Casimir bounds for Cr₉Ni₂ as an 11-site fragment of the honeycomb lattice

Sites 1, 10 are Ni²⁺ (s = 1); sites 2…9, 11 are Cr³⁺ (s = 3/2). H = Σ J Sᵢ·Sⱼ over 10 bonds (model values, cm⁻¹):
J = 12 on 1–3, 7–10
J = 6 on 4–5, 8–9
J = 4 on 2–4, 4–6, 6–8, 8–11
J = −4 on 1–2, 10–11
Bound E₀, the lowest of its 2,359,296 energies, by splitting H into solvable pieces.

Bounds are rounded outwards (lower ones down, upper ones up). Gaps, the slack and its shares come from the printed numbers.

If H is a sum of pieces, E₀ is at least the sum of their lowest eigenvalues. S(A) sums the spins on the sites A, so S(A)² = Σ s(s+1) + 2Σ Sᵢ·Sⱼ. Two such spins of sizes a and b, coupled to c (written a ⊗ b → c), have S(A)·S(B) = [c(c+1) − a(a+1) − b(b+1)]/2. Images are under (1 10)(2 11)(3 7)(4 8)(5 9).

Minimizing each bond, E₀ ≥ −2×4×1×(3/2) − 2×12×1×(3/2 + 1) − 4×4×(3/2)×(3/2 + 1) − 2×6×(3/2)×(3/2 + 1) = −177. That would need S₄·S(2,5,6) = −3×3.75 = −11.25, below its minimum −8.25.

A star is a site with some of its neighbours. A linear program shares the couplings among stars:
  4 S₄·S(2,5,6) ≥ −4×(3/2)×(9/2 + 1) = −33; likewise S₈·S(6,9,11)
  −4 S₁·S₂ ≥ −4×1×(3/2) = −6; likewise S₁₀·S₁₁
  12 S₁·S₃ ≥ −12×1×(3/2 + 1) = −30; likewise S₇·S₁₀
  2 S₄·S₅ ≥ −2×(3/2)×(3/2 + 1) = −7.5; likewise S₈·S₉
Pairs in several pieces get their full J: 4 + 2 = 6 on 4–5 (and pairs equivalent by symmetry). So E₀ ≥ −2×33 − 2×6 − 2×30 − 2×7.5 = −153.

Any state's mean energy bounds E₀ from above. A collinear state with 3, 4, 7, 8 down satisfies every bond and gives −2×18 − 2×13.5 − 4×9 − 2×6 = −111. In a coupled state Sᵢ acts as gᵢS(A) (projection theorem), with g = 1 at first. Joining A to B adds the energy K times the product S(A)·S(B), where K = Σ J gᵢgⱼ over the bonds between them:
  Align S(5,6) to 3: g = 1/2.
  S₇ with S₁₀, 3/2 ⊗ 1 → 1/2: product (0.75 − 3.75 − 2)/2 = −2.5, K = 12, energy −30; g scales by (3.75 − 2.5)/0.75 = 5/3 and −2/3.
  S₁ with S₃, 1 ⊗ 3/2 → 1/2: product (0.75 − 2 − 3.75)/2 = −2.5, K = 12, energy −30; g scales by (2 − 2.5)/0.75 = −2/3 and 5/3.
  S(1,3) with S₂, 1/2 ⊗ 3/2 → 1: product (2 − 0.75 − 3.75)/2 = −1.25, K = −4×(−2/3) = 8/3, energy −10/3; g scales by (0.75 − 1.25)/2 = −1/4 and 5/4.
  S(1,2,3) with S(5,6), 1 ⊗ 3 → 4: product (20 − 2 − 12)/2 = 3, K = 0, energy 0; g scales by (2 + 3)/20 = 1/4 and 3/4.
  S(1,2,3,5,6) with S₄, 4 ⊗ 3/2 → 5/2: product (8.75 − 20 − 3.75)/2 = −7.5, K = 4×(5/16) + 6×(3/8) + 4×(3/8) = 5, energy −37.5; g scales by (20 − 7.5)/8.75 = 10/7 and −3/7.
  S(1…6) with S₁₁, 5/2 ⊗ 3/2 → 4: product (20 − 8.75 − 3.75)/2 = 3.75, K = 0, energy 0; g scales by (8.75 + 3.75)/20 = 5/8 and 3/8.
  S(1…6,11) with S(7,10), 4 ⊗ 1/2 → 7/2: product (15.75 − 20 − 0.75)/2 = −2.5, K = −4×(−2/3)×(3/8) = 1, energy −2.5; g scales by (20 − 2.5)/15.75 = 10/9 and −1/9.
  S(1…7,10,11) with S₉, 7/2 ⊗ 3/2 → 5: product (30 − 15.75 − 3.75)/2 = 5.25, K = 0, energy 0; g scales by (15.75 + 5.25)/30 = 7/10 and 3/10.
  S(1…7,9,10,11) with S₈, 5 ⊗ 3/2 → 7/2: product (15.75 − 30 − 3.75)/2 = −9, K = 4×(25/96) + 6×(3/10) + 4×(7/24) = 481/120, energy −36.075.
So E₀ ≤ −2×30 − 10/3 − 37.5 − 2.5 − 36.075 < −139.40, with S = 7/2.

method | certified E₀ | relative gap to −144.24
10 bonds | ≥ −177.00 | 23%
+ 13 stars | ≥ −153.00 | 6.1%
+ mixtures of S(A)², S(B)², S(A)·S(B) on pairs, ≤ 6 connected sites, stars or bicliques (0.2 s) | ≥ −153.00 | 6.1%
SDP, ⟨O†O⟩ ≥ 0 for O linear in the spins (30 moments, <0.1 s) | ≥ −192.64 | 34%
SDP, O quadratic (820 moments, 0.9 s) | ≥ −144.60 | 0.25%
collinear | ≤ −111.00 | 23%
coupled | ≤ −139.40 | 3.4%
matrix-product state (78 multiplets kept, S = 7/2, 1 s) | ≤ −144.24 | 0

Uncertified ⟨Sᵢ·Sⱼ⟩, averaged over images, in the matrix-product state (coupled state in brackets): 1.13 (0.73) on 1–2, −2.45 (−2.50) on 1–3, −2.56 (−2.48) on 2–4, −3.01 (−2.76) on 4–5, −2.47 (−2.58) on 4–6. The last split's slack, −144.24 + 153 = 8.76, divides among its pieces by how far their means in that state (from unrounded correlations) exceed their minima:
piece | mean | minimum | share with images
−4 S₁·S₂ | −4.51 | −6 | 34%
2 S₄·S₅ | −6.02 | −7.5 | 34%
4 S₄·S(2,5,6) | −32.17 | −33 | 19%
12 S₁·S₃ | −29.42 | −30 | 13%